Rotating before bounding: five Pauli strings on two qubits

Each site has a spin ½ with Pauli matrices X, Y, Z, and a string is a product of these. Enclose the lowest eigenvalue E₀ of
  (a) H = 3Z₂ − 2X₁X₂ − 4X₁Z₂ − Y₁Z₂ − Y₁Y₂
  (b) H = Z₂ − X₁X₂ − 2X₁Z₂ + 2Y₁Z₂ + 2Y₁Y₂
  (c) H = −2Z₂ − 3X₁X₂ + 3X₁Z₂ − 4Y₁Z₂ − 2Y₁Y₂

Bounds, including intermediate ones, are rounded outwards (lower ones down, upper ones up). Percentages come from the rounded numbers as printed.

(a) A sum Σ aP of mutually anticommuting strings squares to Σ a², so it is at least −√(Σ a²). Splitting the terms into such groups,
  −2X₁X₂ − 4X₁Z₂ ≥ −√(4 + 16) = −2√5
  3Z₂ − Y₁Y₂ ≥ −√(9 + 1) = −√10
  −Y₁Z₂ ≥ −1
and E₀ ≥ −1 − 2√5 − √10 ≥ −8.6345.

A unitary U = exp(iθG/2) keeps the spectrum but changes this bound, so G and θ can be chosen to improve it. A string P that anticommutes with G becomes U†PU = cP + i·sPG, where c = cos θ and s = sin θ. G = Z₁ with c = 0.96, s = −0.28 sends
  −2X₁X₂ → −1.92X₁X₂ + 0.56Y₁X₂, −4X₁Z₂ → −3.84X₁Z₂ + 1.12Y₁Z₂, −Y₁Z₂ → −0.96Y₁Z₂ − 0.28X₁Z₂, −Y₁Y₂ → −0.96Y₁Y₂ − 0.28X₁Y₂
and gives H′ = 3Z₂ − 1.92X₁X₂ + 0.56Y₁X₂ − 4.12X₁Z₂ + 0.16Y₁Z₂ − 0.96Y₁Y₂ − 0.28X₁Y₂.

Grouping again,
  −1.92X₁X₂ − 4.12X₁Z₂ − 0.28X₁Y₂ ≥ −4.555
  0.56Y₁X₂ + 3Z₂ − 0.96Y₁Y₂ ≥ −3.2
  0.16Y₁Z₂ ≥ −0.16
so E₀ ≥ −7.915.

For an upper bound, use the original H and start from the state with X₁ = Z₂ = −1. Apply U in turn for
  G = Y₂, c₁ = 24/25, s₁ = −7/25
  G = Y₁X₂, c₂ = 24/25, s₂ = −7/25
  G = Z₁, c₃ = 40/41, s₃ = −9/41
Only products of the fixed strings have nonzero means in the starting state, so ⟨Z₂⟩ = −c₁c₂ = −576/625, ⟨X₁X₂⟩ = −s₁c₂c₃ = 1344/5125, ⟨X₁Z₂⟩ = c₁c₃ = 192/205, ⟨Y₁Z₂⟩ = −c₁s₃ = 216/1025, ⟨Y₁Y₂⟩ = −c₁s₂c₃ = 1344/5125. This gives ⟨H⟩ = 3·(−576/625) − 2·(1344/5125) − 4·(192/205) − 216/1025 − 1344/5125 ≤ −7.5086.

Hence −7.915 ≤ E₀ ≤ −7.5086, a gap of 5.4% of the trial energy's depth below the spectrum's mean (at 0). Numerically (uncertified) E₀ ≈ −7.5900, so the lower bound has 80% of the slack.

(b) Grouping the terms,
  Z₂ + 2Y₁Y₂ ≥ −√(1 + 4) = −√5
  −2X₁Z₂ + 2Y₁Z₂ ≥ −√(4 + 4) = −2√2
  −X₁X₂ ≥ −1
and E₀ ≥ −1 − 2√2 − √5 ≥ −6.0645.

G = Z₁ with c = 0.6, s = 0.8 sends
  −X₁X₂ → −0.6X₁X₂ − 0.8Y₁X₂, −2X₁Z₂ → −1.2X₁Z₂ − 1.6Y₁Z₂, 2Y₁Z₂ → 1.2Y₁Z₂ − 1.6X₁Z₂, 2Y₁Y₂ → 1.2Y₁Y₂ − 1.6X₁Y₂
and gives H′ = Z₂ − 0.6X₁X₂ − 0.8Y₁X₂ − 2.8X₁Z₂ − 0.4Y₁Z₂ + 1.2Y₁Y₂ − 1.6X₁Y₂.
G = Y₁X₂ with c = 0.6, s = 0.8 sends
  Z₂ → 0.6Z₂ − 0.8Y₁Y₂, −0.6X₁X₂ → −0.36X₁X₂ + 0.48Z₁, −0.4Y₁Z₂ → −0.24Y₁Z₂ + 0.32Y₂, 1.2Y₁Y₂ → 0.72Y₁Y₂ + 0.96Z₂
and gives H″ = 1.56Z₂ − 0.08Y₁Y₂ − 0.36X₁X₂ + 0.48Z₁ − 0.8Y₁X₂ − 2.8X₁Z₂ − 0.24Y₁Z₂ + 0.32Y₂ − 1.6X₁Y₂.

Grouping again,
  0.48Z₁ − 0.36X₁X₂ − 2.8X₁Z₂ − 1.6X₁Y₂ ≥ −3.281
  −0.8Y₁X₂ + 1.56Z₂ + 0.32Y₂ ≥ −1.783
  −0.24Y₁Z₂ − 0.08Y₁Y₂ ≥ −0.253
so E₀ ≥ −5.317.

For an upper bound, use the original H and take the state (unnormalized, with Z = 1 on ↑):
  4|↑↑⟩ + (−3 − 3i)|↑↓⟩ + (2 − i)|↓↑⟩ + 6|↓↓⟩ on sites 1 and 2, with ⟨Z₂⟩ = −11/25, ⟨X₁X₂⟩ = 14/25, ⟨X₁Z₂⟩ = 52/75, ⟨Y₁Y₂⟩ = −18/25, ⟨Y₁Z₂⟩ = −44/75
This gives ⟨H⟩ = −11/25 − 14/25 − 2·(52/75) + 2·(−44/75) + 2·(−18/25) = −5.

Hence −5.317 ≤ E₀ ≤ −5, a gap of 6.3% of the trial energy's depth below the spectrum's mean (at 0). Numerically E₀ ≈ −5.0313, so the lower bound has 90% of the slack.

(c) Grouping the terms,
  −3X₁X₂ − 2Z₂ ≥ −√(9 + 4) = −√13
  3X₁Z₂ − 4Y₁Z₂ ≥ −√(9 + 16) = −5
  −2Y₁Y₂ ≥ −2
and E₀ ≥ −7 − √13 ≥ −10.6056.

G = Z₁ with c = 0.6, s = 0.8 sends
  −3X₁X₂ → −1.8X₁X₂ − 2.4Y₁X₂, 3X₁Z₂ → 1.8X₁Z₂ + 2.4Y₁Z₂, −4Y₁Z₂ → −2.4Y₁Z₂ + 3.2X₁Z₂, −2Y₁Y₂ → −1.2Y₁Y₂ + 1.6X₁Y₂
and gives H′ = −2Z₂ − 1.8X₁X₂ − 2.4Y₁X₂ + 5X₁Z₂ − 1.2Y₁Y₂ + 1.6X₁Y₂.

Grouping again,
  −1.8X₁X₂ + 5X₁Z₂ + 1.6X₁Y₂ ≥ −5.55
  −2.4Y₁X₂ − 2Z₂ − 1.2Y₁Y₂ ≥ −3.347
so E₀ ≥ −8.897.

For an upper bound, use the original H and take the state:
  (3 + 4i)|↑↑⟩ − 4|↑↓⟩ − 7|↓↑⟩ + (−1 + 2i)|↓↓⟩ on sites 1 and 2, with ⟨Z₂⟩ = 53/95, ⟨X₁X₂⟩ = 66/95, ⟨X₁Z₂⟩ = −10/19, ⟨Y₁Y₂⟩ = 46/95, ⟨Y₁Z₂⟩ = 72/95
This gives ⟨H⟩ = −2·(53/95) − 3·(66/95) + 3·(−10/19) − 4·(72/95) − 2·(46/95) = −834/95 ≤ −8.7789.

Hence −8.897 ≤ E₀ ≤ −8.7789, a gap of 1.3% of the trial energy's depth below the spectrum's mean (at 0). Numerically E₀ ≈ −8.8064, so the lower bound has 77% of the slack.